Lattice gas on the bcc lattice, with a hard core, V₅, V₆ and V₇

The infinite bcc lattice consists of the integer points (x, y, z) with all three coordinates even or all odd, with metric R² = x² + y² + z². Each site has an occupation n = 0 or 1, and H = Σ V nᵢnⱼ, counting each pair once, with couplings labelled by symmetry class. No two particles may form a pair of class 1, 2, 3 or 4.

class | R² | example | pairs per site
1 | 3 | (0,0,0) to (1,1,1) | 4
2 | 4 | (0,0,0) to (2,0,0) | 3
3 | 8 | (0,0,0) to (2,2,0) | 6
4 | 11 | (0,0,0) to (3,1,1) | 12
5 | 12 | (0,0,0) to (2,2,2) | 4
6 | 16 | (0,0,0) to (4,0,0) | 3
7 | 19 | (0,0,0) to (3,3,1) | 12

Bound the least energy per site E₀ at each density θ from 0 to close packing, for (V₅, V₆, V₇) = (12, 3, −7), (8, 8, 7), (−4, 3, 1), (10, 1, 9) and (6, −5, 2).

With spatial averages θ = ⟨n⟩ and P = ⟨nᵢnⱼ⟩, the energy per site is E = 4V₅P₅ + 3V₆P₆ + 12V₇P₇. An inequality that holds in every state of a small cluster can be averaged over all the cluster's symmetry images. That makes it a linear constraint on these moments in any configuration, periodic or not. Below, a, b, c, … are the values on a cluster's sites, in order, and brackets give the classes of their pairs. Coexisting domains of two structures attain the chord between their points (θ, E). Kanamori's method proves a chord to be E₀ by writing E minus the chord as a sum of nonnegative terms.

For (12, 3, −7), E = 48P₅ + 9P₆ − 84P₇. A search of periodic cells suggests these structures, with moments (θ, P₅, P₆, P₇):
I: the empty lattice; (0, 0, 0, 0); E = 0
II: particles only where 6x + 5y + 3z ≡ 0 mod 15 (15-site cell, space group I4/m); (1/15, 0, 0, 1/45); E = −28/15
III: particles only at (0,0,0), with periods (2,2,2), (2,−2,2), (−2,2,2) (8-site cell, space group Im-3m); (1/8, 1/8, 1/8, 0); E = 57/8

On the 6-site cluster a (−1,−1,−1), b (0,0,0), c (2,2,0), d (1,1,1), e (2,0,2), f (0,2,2) [ab, bc, bd, be, bf, cd, ce, cf, de, df, ef excluded; ad in class 5; ac, ae, af in 7], the integer N = b+c+d+e+f−a has ⟨N⟩ = 4θ and ⟨N²⟩ = 6θ − 2P₅ − 6P₇, so N(N−1) ≥ 0 gives L₁ = θ − P₅ − 3P₇ ≥ 0.
Chord I–II is exact, as E + 28θ = 28L₁ + 76P₅ + 9P₆ ≥ 0.
On the 15-site cluster a (1,1,−1), b (0,0,0), c (2,0,0), d (0,2,0), e (2,2,0), f (1,−1,1), g (−1,1,1), k (1,1,1), l (3,1,1), m (1,3,1), o (0,0,2), p (2,0,2), r (0,2,2), s (2,2,2), t (1,1,3) [98 pairs excluded; bs, cr, dp, eo in 5; at, fm, gl in 6], N = a+b+c+d+e+f+g+k+l+m+o+p+r+s+t has ⟨N⟩ = 15θ and ⟨N²⟩ = 15θ + 8P₅ + 6P₆, so (N−1)(N−2) ≥ 0 gives L₂ = 1 − 15θ + 4P₅ + 3P₆ ≥ 0.
On a (0,0,−2), b (1,−1,−1), c (−1,1,−1), d (1,1,−1), e (0,−2,0), f (−2,0,0), g (0,0,0), k (2,0,0), l (0,2,0), m (2,2,0), o (−1,−1,1), p (1,−1,1), r (−1,1,1), s (1,1,1), t (3,1,1), u (1,3,1), v (0,0,2), w (2,0,2), β (0,2,2), γ (1,1,3), add these lines, whose means follow the arrows:
  −(b + c + d + g + k + l + m + o + p + r + s + v + w + β) → −14θ
  br + cp + do + kβ + lw + mv → 6P₅
  bβ + cw + mo − (at + au + et + eγ + fu + fγ) → −3P₇
Over 69 allowed states the least sum is −1, so L₃ = 1 − 14θ + 6P₅ − 3P₇ ≥ 0.
Chord II–III is exact, as E − ((1079/7)θ − 85/7) = (132/7)L₁ + 3L₂ + (64/7)L₃ ≥ 0.
Also 1/8 − θ = (3/4)L₁ + (1/8)L₃ + (21/8)P₇, so III is close-packed.

So at chemical potential μ the ground state has θ = 1/15 for −28 < μ < 1079/7. A linear program at fixed θ also bounds E₀, starting from the range that the one-site moment leaves each term alone (Fréchet's inequalities). The table gives its bound at the θ of II and III as larger clusters are admitted, and the worst gap there, relative to |E| = 57/8 of III.

θ | 1/15 | 1/8 | gap
each term alone (Fréchet) | −28/5 | −21/2 | 247%
plus L on ≤ 6 sites | −28/15 | −7/2 | 149%
plus L on ≤ 15 sites | −28/15 | 57/8 | 0
plus L on ≤ 20 sites | −28/15 | 57/8 | 0

For (8, 8, 7), E = 32P₅ + 24P₆ + 84P₇. The candidates are:
I: θ = 0, E = 0
IV: particles only where 4x + y + 2z ≡ 0 mod 18 (18-site cell, space group R-3); (1/18, 0, 0, 0); E = 0
V: particles only where 4x + y + 2z ≡ 0 mod 14 (14-site cell, space group R-3); (1/14, 1/56, 0, 0); E = 4/7
III: θ = 1/8, E = 7

Chord I–IV is exact, as E = 32P₅ + 24P₆ + 84P₇ ≥ 0.
On a (0,0,−2), b (2,0,−2), c (−1,−1,−1), d (1,−1,−1), e (−1,1,−1), f (1,1,−1), g (0,−2,0), k (2,−2,0), l (−2,0,0), m (0,0,0), o (2,0,0), p (0,2,0), r (2,2,0), s (−1,−1,1), t (1,−1,1), u (−1,1,1), v (1,1,1), w (0,0,2), β (2,0,2), add:
  l − (a + b + c + d + e + f + g + k + m + o + p + r + s + t + u + v + w + β) → −17θ
  ak + ar + bg + bp + cv + du + et + fs + gβ + kw + pβ + rw → 12P₅
  2(bβ + kr) + aw + gp − lo → 5P₆
  bs + bu + cr + cβ + ek + eβ + ku + rs → 8P₇
  aβ + bw + gr + kp − (bl + kl + lr + lβ) → 0, in a further class 8, with R² = 20
Over 65 allowed states the least sum is −1, so L₄ = 1 − 17θ + 12P₅ + 5P₆ + 8P₇ ≥ 0.
On a (0,0,−2), b (2,0,−2), c (−1,−1,−1), d (1,−1,−1), e (3,−1,−1), f (−1,1,−1), g (1,1,−1), k (3,1,−1), l (0,−2,0), m (2,−2,0), o (−2,0,0), p (0,0,0), r (2,0,0), s (0,2,0), t (2,2,0), u (−1,−1,1), v (1,−1,1), w (3,−1,1), β (−1,1,1), γ (1,1,1), ζ (3,1,1), η (0,−2,2), κ (0,0,2), ξ (2,0,2), π (0,2,2), add:
  2o + η + π − (a + b + c + d + e + f + g + k + l + m + p + r + s + t + u + v + w + β + γ + ζ + κ + ξ) → −18θ
  2(am + at + bl + bs) + cγ + dβ + dζ + eγ + fv + gu + gw + kv + lξ + mκ + sξ + tκ − (rη + rπ) → 18P₅
  3(bξ + mt) + aκ + ce + fk + ls + uw + βζ − 2or → 10P₆
  aw + aζ + bu + bβ + ct + cξ + es + eκ + fm + fξ + kl + kκ + lζ + mβ + sw + tu − (cπ + dπ + fη + gη) → 12P₇
  aξ + bκ + ck + cw + ef + eu + fζ + kβ + lt + ms + uζ + wβ − (aη + aπ + lπ + sη) − 2(bo + mo + ot + oξ) → 0, in class 8
  cζ + eβ + fw + ku − (bη + bπ + mπ + tη) → 0, in a further class 9, with R² = 24
Over 166 allowed states the least sum is −1, so L₅ = 1 − 18θ + 18P₅ + 10P₆ + 12P₇ ≥ 0.
Chord IV–V is not proved: E − (36θ − 92/45) = (4/5)L₄ + (56/45)L₅ + (68/9)P₆ + (188/3)P₇ ≥ 0 falls 2/45 short, at moments (1/15, 1/90, 0, 0) for which no structure was found.
Chord V–III is exact, as E − (120θ − 8) = 8L₂ + 84P₇ ≥ 0.
At θ = 1/8 the linear program's bound, with Fréchet's inequalities always kept, drops from 7 to 4 without L₂. No other single L matters there.

For (−4, 3, 1), E = −16P₅ + 9P₆ + 12P₇. The candidates are:
I: θ = 0, E = 0
VI: particles only at (0,0,0), (2,2,2), with periods (4,4,0), (4,0,4), (0,4,4) (32-site cell, space group Fd-3m); (1/16, 1/32, 0, 0); E = −1/2
III: θ = 1/8, E = −7/8

On (−2,0,0), (2,0,0), (0,2,2) [ac, bc in 5; ab in 6], (a+b−c)(a+b−c−1) ≥ 0 gives L₆ = θ − 2P₅ + P₆ ≥ 0.
Chord I–VI is exact, as E + 8θ = 8L₆ + P₆ + 12P₇ ≥ 0.
On a (1,1,−1), b (1,3,−1), c (0,0,0), d (2,0,0), e (4,0,0), f (0,2,0), g (4,2,0), k (1,−1,1), l (3,−1,1), m (−1,1,1), o (1,1,1), p (3,1,1), r (1,3,1), s (3,3,1), t (0,0,2), u (2,0,2), v (4,0,2), w (0,2,2), β (4,2,2), γ (1,1,3), ζ (1,3,3), add:
  2(b + l + ζ) + m − (a + c + e + f + g + k + o + p + r + t + v + w + β + γ) → −7θ
  −2(al + bp + lγ + pζ) − 4(bm + mζ) → −16P₅
  4bζ + 3(aγ + mp) + ce + fg + kr + tv + wβ → 15P₆
  2(bβ + gζ) + av + aβ + er + eγ + gk + gγ + kβ + rv − 2(bt + cζ + fl + lw) − 3(bu + dζ) → −2P₇
  cg + cv + ef + et + fβ + gw + tβ + vw − 2(bk + kζ + lr + ms) → 0, in class 8
  cβ + ew + fv + gt − 2(bl + lζ) → 0, in class 9
  em + mv − (gm + mβ) → 0, in a further class 10, with R² = 27
Over 131 allowed states the least sum is −1, so L₇ = 1 − 7θ − 16P₅ + 15P₆ − 2P₇ ≥ 0.
Chord VI–III is not proved: E − (−6θ − 2/15) = (104/15)L₆ + (2/15)L₇ + (1/15)P₆ + (184/15)P₇ ≥ 0 falls 1/120 short, at moments (1/15, 1/30, 0, 0) for which no structure was found.

For (10, 1, 9), E = 40P₅ + 3P₆ + 108P₇. The candidates are:
I: θ = 0, E = 0
IV: θ = 1/18, E = 0
VII: particles only at (0,0,0), with periods (4,0,0), (2,4,0), (2,0,4) (16-site cell, space group I4/mmm); (1/16, 0, 1/48, 0); E = 1/16
V: θ = 1/14, E = 5/7
III: θ = 1/8, E = 43/8

Chord I–IV is exact, as E = 40P₅ + 3P₆ + 108P₇ ≥ 0.
Chord IV–VII is not proved: E − (9θ − 21/40) = (9/20)L₄ + (3/40)L₅ + (133/4)P₅ + (207/2)P₇ ≥ 0 falls 1/40 short, at moments (1/16, 0, 1/80, 0) for which no structure was found.
On a (−1,−1,−1), b (1,−1,−1), c (3,−1,−1), d (−1,1,−1), e (1,1,−1), f (3,1,−1), g (0,−2,0), k (2,−2,0), l (0,0,0), m (2,0,0), o (0,2,0), p (2,2,0), r (−1,−1,1), s (1,−1,1), t (3,−1,1), u (−1,1,1), v (1,1,1), w (3,1,1), β (0,−2,2), γ (2,−2,2), ζ (0,0,2), η (2,0,2), κ (0,2,2), ξ (2,2,2), add:
  −(a + c + d + f + g + k + o + p + r + t + u + w + β + γ + κ + ξ) − 2(b + e + l + m + s + v + ζ + η) → −32θ
  av + bu + bw + cv + ds + er + et + fs + gη + kζ + lγ + lξ + mβ + mκ + oη + pζ → 16P₅
  aγ + aη + aκ + bκ + bξ + cβ + cζ + cξ + dβ + dη + dξ + eβ + eγ + fγ + fζ + fκ → 16P₇
Over 139 allowed states the least sum is −2, so L₈ = 1 − 16θ + 8P₅ + 8P₇ ≥ 0.
Chord VII–V is not proved: E − (73θ − 181/40) = (3/10)L₅ + (169/40)L₈ + (4/5)P₅ + (353/5)P₇ ≥ 0 falls 1/40 short, at moments (1/16, 0, 1/80, 0) for which no structure was found.
Chord V–III is exact, as E − (87θ − 11/2) = L₂ + (9/2)L₈ + 72P₇ ≥ 0.

For (6, −5, 2), E = 24P₅ − 15P₆ + 24P₇. The candidates are:
I: θ = 0, E = 0
VIII: particles only at (0,0,0), with periods (4,0,0), (0,4,0), (0,0,4) (16-site cell, space group Pm-3m); (1/16, 0, 1/16, 0); E = −15/16
III: θ = 1/8, E = 9/8

On (0,0,0), (4,0,0) [in class 6], L₉ = ⟨b(1−a)⟩ = θ − P₆ ≥ 0.
Chord I–VIII is exact, as E + 15θ = 15L₉ + 24P₅ + 24P₇ ≥ 0.
Chord VIII–III is exact, as E − (33θ − 3) = 3L₈ + 15L₉ ≥ 0.
So θ = 1/16 for −15 < μ < 33.

The searches whose results were kept took 2 s, with candidate clusters and inequalities already listed.